Delsarte–Yudin bounds for 27 particles on the sphere S¹⁷ with the Yukawa repulsion exp(−3r)/r

N = 27 classical particles lie on the unit sphere in ℝ¹⁸, and r is the chord between two. The energy E sums exp(−3r)/r over all 351 pairs, and E₀ is its minimum.

Bounds are rounded outwards (lower ones down, upper ones up). Gaps come from the printed bounds.

Write exp(−3r)/r as f(t), with t = x·y = 1 − r²/2. The zonal polynomials of S¹⁷ are P₁ = t, P₂ = (18t² − 1)/17, P₃ = (20t³ − 3t)/17, P₄ = (440t⁴ − 120t² + 3)/323, … By the addition theorem, each structure factor S_k = 1 + (2/27) Σ_pairs P_k(t) is a sum of squares. For h = Σ c_k P_k,
E = 364.5 c₀ − 13.5 h(1) + Σ_pairs (f − h) + 13.5 Σ_(k≥1) c_k S_k,
so E₀ ≥ 364.5 c₀ − 13.5 h(1) if h ≤ f and c₁, c₂, … ≥ 0.

Where should h touch f? The uniform moments are ⟨t^j⟩ = 0, 1/18, 0, … If S₁ to S_m vanished, a particle's 26 partners would have Σ t^j = 27⟨t^j⟩ − 1 = −1, 1/2, −1, … up to j = m. Rule m, the Gauss or Radau quadrature for these sums, puts w partners at each root t of a polynomial. As f's derivatives are nonnegative, its Hermite interpolant there is an h ≤ f. Each has c_k ≥ 0, and proves E₀ ≥ 13.5 Σ w f. The last column is the rule's own 1 + Σ w P_(m+1)(t), which no real configuration can make negative. All entries are calculated from the unrounded t and w.
m | polynomial | t (w) | f(t) | lower bound | S_(m+1)
1 | 26t + 1 | −1/26 (26) | 0.009197 | 3.228 | −0.49
2 | (t + 1)(50t + 1) | −1 (0.49), −0.020 (25.51) | 0.001239, 0.009645 | 3.3297 | 0.60
At m = 3, 16t² + 34t + 1 has a root outside (−1, 1). Rule 2 has S₄ = 1.7, S₅ = 0.49, S₆ = 1.4, S₇ = 0.52, S₈ = 1.5, and nothing negative up to k = 14, so by duality those degrees add nothing.

For an explicit h of degree 2, round the nodes to −1, 0, 0 (doubled where h is tangent). Calculated unrounded and shown to 6 decimals, f's divided differences are
order 0: 0.001239, 0.010161, 0.010161
order 1: 0.008921, 0.026635
order 2: 0.017713
h = 0.001239 + 0.008921(t + 1) + 0.017713(t + 1)t
= 0.010161 + 0.026635t + 0.017713t²
= 0.011145 + 0.026635 P₁ + 0.016729 P₂.
Here f − h = (t + 1)t² f⁽³⁾(ξ)/6 ≥ 0, h(1) = 0.054509 and E₀ ≥ 3.326.

The best of 1000 numerical descents has, numerically, 2 kinds of site (16 + 11). Its pairs lie at t = −1 (×8), −1/10 (×55), 0 (×288), where f = 0.001239, 0.007876, 0.01016. Its verified energy gives 3.3297 ≤ E₀ ≤ 3.3695. Random positions average 4.665, so the correlation energy (the amount that the upper bound saves) is 1.296. Relative to the correlation energy, the gap is 11% at degree 1 and 3.1% at 2.

Of the remaining gap of 0.0398, Σ (f − h) supplies 24.0% (all shares are uncertified, and from unrounded values). Here the trial's pairs are assigned to the relaxed optimum's nearest shell in t:
r | partners, relaxed | partners, trial | share of gap
1.428 | 25.5 | 25.41 | 24.0%
2.000 | 0.49 | 0.59 | under 0.1%
The S_k supply 76.0%. Forbidding P_k at degree 2 adds the last column to the relative gap. A 0 means zero within the solvers' tolerance.
k | c_k | relaxed S_k | trial S_k | share of gap | loss
1 | 0.0257 | 0 | 0 | 0% | 223%
2 | 0.0158 | 0 | 0.14 | 76.0% | 7.8%

No slack term can exceed the gap, so a ground state has every r ≥ 0.91 (by interval bounds on the last f − h; the trial's least is 1.414) and S₁ ≤ 0.0398/(13.5c₁) ≤ 0.12, or |Σx| ≤ 1.8.